Two coupled potential curves

(a) A particle on the line with two internal states has H = −d²/dx² + [[V₁, C], [C, V₂]] (ħ²/2m = 1), with V₁ = x² + 2x, V₂ = 4x² + 2 and C = 3x. Enclose its lowest energy E₀.
(b) As in (a), with V₁ = x² + 4x.

Bounds are rounded outwards (lower ones down, upper ones up). Gaps and percentages come from the rounded numbers as printed.

(a) Each channel obeys −d²/dx² ≥ W′ − W² with a W of its own. So with Uᵢ = Vᵢ + Wᵢ′ − Wᵢ², H ≥ E if U₁ > E and (U₁ − E)(U₂ − E) ≥ C² everywhere.

Take W₁ = W₂ = 3x/4 + 1, and E = −5/3. Then
  U₁ − E = 7x²/16 + x/2 + 17/12 = (7/16)(x + 4/7)² + 107/84
  U₂ − E = 55x²/16 − 3x/2 + 41/12
  (U₁ − E)(U₂ − E) − C² = 385x⁴/256 + 17x³/16 − 325x²/96 − 5x/12 + 697/144 = (385/256)(x² + 136x/385 − 4/3)² + (3/26)(x + 13/3)² + 12891x²/40040
so E₀ ≥ −5/3 > −1.67.

Upper bound. Put exp(−a(x − bᵢ)²/2) in channel i, with overlap exp(−a(b₁ − b₂)²/4). For a = 1, b₁ = −4/3 and b₂ = −4/3, the channels' energies are 1/2 + 1/2 − 8/9 = 1/9 and 1/2 + 2 + 82/9 = 209/18, and their coupling is −4. So E₀ ≤ 211/36 − √((23/4)² + 16) = 211/36 − √785/4 < −1.14.

So −1.67 ≤ E₀ ≤ −1.14, a gap of 47% of the height above the lower adiabatic curve's minimum (1.12). Numerically (uncertified) E₀ ≈ −1.175. On the same scale the lower bound misses it by 44%, and the upper by 3.1%.

(b) Take W₁ = W₂ = 7x/8 + 15/8, and E = −19/4. Then
  U₁ − E = 15x²/64 + 23x/32 + 135/64 = (15/64)(x + 23/15)² + 187/120
  U₂ − E = 207x²/64 − 105x/32 + 263/64
  (U₁ − E)(U₂ − E) − C² = 3105x⁴/4096 + 1593x³/1024 − 7317x²/2048 − 4063x/1024 + 35505/4096 = (x + 7/3)²[(3105/4096)(x − 451/345)² + 5627/29440] + (1/16)(x − 11/12)² + 401/768
so E₀ ≥ −19/4 = −4.75.

For a = 1, b₁ = −9/4 and b₂ = −2, the channels' energies are 1/2 + 1/2 − 63/16 = −47/16 and 1/2 + 2 + 18 = 41/2, and their coupling is −51e^(−1/64)/8. So E₀ ≤ 281/32 − √((375/32)² + 2601e^(−1/32)/64) < −4.512.

So −4.750 ≤ E₀ ≤ −4.512, a gap of 22% of the height above the lower adiabatic curve's minimum (1.06). Numerically (uncertified) E₀ ≈ −4.5199. On the same scale the lower bound misses it by 22%, and the upper by 0.75%.